A one-dimensional cluster A₃B₃ with contact forces

The real line holds three bosons A of mass 5 and three bosons B of mass 9. H = Σpᵢ²/2mᵢ + Σgᵢⱼδ(xᵢ − xⱼ) over 15 pairs (ħ = 1), where g(AA) = 1, g(AB) = −1 and g(BB) = −3. Is A₃B₃ stable, and where is the bottom E of its spectrum?

Decimal bounds, including those on the margin of stability, are rounded outwards (lower ones down, upper ones up). Percentages come from the printed bounds.

A pair of reduced mass μ has the cusp exp(−κ|x|), with κ = −μg: κ(AA) = −1 × 5/2 = −5/2, κ(AB) = 1 × 45/14 = 45/14 and κ(BB) = 3 × 9/2 = 27/2. So AB is bound at −½ × 45/14 × 1 = −45/28 and B₂ is bound at −½ × 27/2 × 3 = −81/4.

Hall–Post: the internal kinetic energy is the sum of the pairs' relative ones with weights (mᵢ + mⱼ)/42, and each weight divides that pair's energy. Dropping the AA repulsion leaves E ≥ −9 × (45/28)/(1/3) − 3 × (81/4)/(3/7) = −1296/7 ≥ −185.1429.

Barta: E is at least the least Hψ/ψ of any positive ψ. The product ψ of the 15 cusps cancels every δ, and decays in each gap at the rate a = Σκ of the pairs spanning it. With vᵢ = −∂ᵢ ln ψ/mᵢ, the ten orderings up to reflection have
ordering | a | v | Hψ/ψ = −Σ½mv² | probability, rounded to sum to 1
AAABBB | 65/14, 100/7, 405/14, 324/7, 513/14 | −13/14, −27/14, −41/14, −27/14, 15/14, 57/14 | −3623/28 | 0.0657
AABABB | 65/14, 100/7, 533/14, 324/7, 513/14 | −13/14, −27/14, −37/14, −23/14, 15/14, 57/14 | −3623/28 | 0.0499
AABBAB | 65/14, 100/7, 533/14, 244/7, 513/14 | −13/14, −27/14, −37/14, 5/14, −5/14, 57/14 | −23201/196 | 0.0663
AABBBA | 65/14, 100/7, 533/14, 244/7, 65/14 | −13/14, −27/14, −37/14, 5/14, 47/14, 13/14 | −18881/196 | 0.5230
ABAABB | 65/14, 244/7, 533/14, 324/7, 513/14 | −13/14, −47/14, −9/14, −23/14, 15/14, 57/14 | −27521/196 | 0.0204
ABABAB | 65/14, 244/7, 533/14, 244/7, 513/14 | −13/14, −47/14, −9/14, 5/14, −5/14, 57/14 | −3623/28 | 0.0272
ABABBA | 65/14, 244/7, 533/14, 244/7, 65/14 | −13/14, −47/14, −9/14, 5/14, 47/14, 13/14 | −21041/196 | 0.2143
ABBAAB | 65/14, 244/7, 533/14, 244/7, 513/14 | −13/14, −47/14, −5/14, 9/14, −5/14, 57/14 | −3623/28 | 0.0272
BAAABB | 513/14, 244/7, 533/14, 324/7, 513/14 | −57/14, 5/14, −9/14, −23/14, 15/14, 57/14 | −31841/196 | 0.0026
BAABAB | 513/14, 244/7, 533/14, 244/7, 513/14 | −57/14, 5/14, −9/14, 5/14, −5/14, 57/14 | −29681/196 | 0.0034
The least value, in BAAABB, proves E ≥ −31841/196 ≥ −162.4541. The probabilities go as 1/Πa, and averaging with their unrounded values gives E ≤ −107.0340.

The v need not be a gradient. Squaring ∂ᵢ + mᵢvᵢ proves E ≥ −max Σ½mv² whenever the separation speeds of two neighbours, before and after their exchange, add up to at least −2g: −2 for AA, 2 for AB and 6 for BB. The optimum rounds to this, with v reversed and negated in mirror images.
ordering | v | Σ½mv²
AAABBB | −0.47, −1.47, −2.47, −2.19, 0.81, 3.81 | 111.0641
AABABB | −0.9, −1.9, −2.58, −0.86, 0.81, 3.81 | 111.1277
AABBAB | −1.04, −2.04, −2.7, 0.3, 0.63, 3.76 | 110.92945
AABBBA | −1.31, −2.31, −2.73, 0.27, 3.27, 2.14 | 111.06365
ABAABB | −1.37, −2.9, −0.22, −1.22, 0.72, 3.72 | 110.98485
ABABAB | −1.51, −3.09, −0.43, 0.27, 0.33, 3.7 | 111.33425
ABABBA | −1.77, −3.16, −0.74, 0.26, 3.26, 1.89 | 111.1951
ABBAAB | −1.61, −3.17, −0.17, 1.13, 0.13, 3.52 | 110.82165
BAAABB | −3.14, 0.39, −0.61, −1.61, 0.57, 3.57 | 110.97305
BAABAB | −3.4, 0.18, −0.82, 0.18, 0, 3.56 | 110.959
In AABBBA, for instance, AA has 2 × (−1) = −2, AB has −0.42 + 2.42 = 2 with ABABBA, BB has 2 × 3 = 6 and BA has −1.13 + 3.13 = 2 with AABBAB. Hence E ≥ −111.33425.

For an upper bound, let the rate in a gap depend freely on the two groups that it separates: a = 7.6 for A–A₂B₃, 35.1 for B–A₃B₂, 17.3 for A₂–AB₃, 37 for AB–A₂B₂, 44.7 for B₂–A₃B, 28.3 for A₃–B₃ and 40.3 for A₂B–AB₂.
ordering | probability | v | Σ½mv² | contacts Σga
AAABBB | 0.1044 | −1.52, −1.94, −2.2, −82/45, 16/15, 3.9 | 115.8 | 7.6 + 17.3 − 28.3 − 134.1 − 105.3 = −242.8
AABABB | 0.0733 | −1.52, −1.94, −23/9, −0.88, 16/15, 3.9 | 120.1 | 7.6 − 17.3 − 40.3 − 44.7 − 105.3 = −200
AABBAB | 0.0886 | −1.52, −1.94, −23/9, 11/30, 0.38, 3.9 | 114.0 | 7.6 − 17.3 − 120.9 − 37 − 35.1 = −202.7
AABBBA | 0.4090 | −1.52, −1.94, −23/9, 11/30, 49/15, 1.52 | 98.97 | 7.6 − 17.3 − 120.9 − 111 − 7.6 = −249.2
ABAABB | 0.0343 | −1.52, −49/15, −0.66, −0.88, 16/15, 3.9 | 130.4 | −7.6 − 37 + 40.3 − 44.7 − 105.3 = −154.3
ABABAB | 0.0414 | −1.52, −49/15, −0.66, 11/30, 0.38, 3.9 | 124.3 | −7.6 − 37 − 40.3 − 37 − 35.1 = −157
ABABBA | 0.1912 | −1.52, −49/15, −0.66, 11/30, 49/15, 1.52 | 109.3 | −7.6 − 37 − 40.3 − 111 − 7.6 = −203.5
ABBAAB | 0.0414 | −1.52, −49/15, −11/30, 0.66, 0.38, 3.9 | 124.3 | −7.6 − 111 − 40.3 + 37 − 35.1 = −157
BAAABB | 0.0074 | −3.9, −0.38, −0.66, −0.88, 16/15, 3.9 | 145.4 | −35.1 + 37 + 40.3 − 44.7 − 105.3 = −107.8
BAABAB | 0.0090 | −3.9, −0.38, −0.66, 11/30, 0.38, 3.9 | 139.3 | −35.1 + 37 − 40.3 − 37 − 35.1 = −110.5
The unrounded entries give E ≤ −109.4274, and sums of 3, 8 and 24 such functions, which lack in–out correlation between identical particles, give −109.5198, −109.6224 and −109.6610 (1.2 s).

Against E ≤ −109.6610, relative gaps are 69% for Hall–Post, 48% for Barta and 1.3% for the unrounded v, whose bound is −111.0729 (30 ms). Dropping the AA repulsion lowers that to −123.243. Uncertified, the optimum's multipliers (and the trial state) give probability 0.332 (0.397) to AABBBA, 0.161 (0.191) to ABABBA and 0.158 (0.110) to AAABBB, the trial state's three likeliest orderings, while ⟨δ⟩ is 2.90 (3.50) for AA, 6.87 (6.81) for AB and 18.78 (18.73) for BB.

The same bound on the fragments gives thresholds of at least −104.6072 for A + A₂B₃, at least −94.8717 for A₂ + AB₃, −81 for A₃ + B₃, at least −32.6480 for B + A₃B₂, at least −31.9245 for AB + A₂B₂, at least −29.0999 for A₂B + AB₂ and at least −23.4818 for B₂ + A₃B. So A₃B₃ is stable, by at least 5.0538, or about 4.6% of |E|.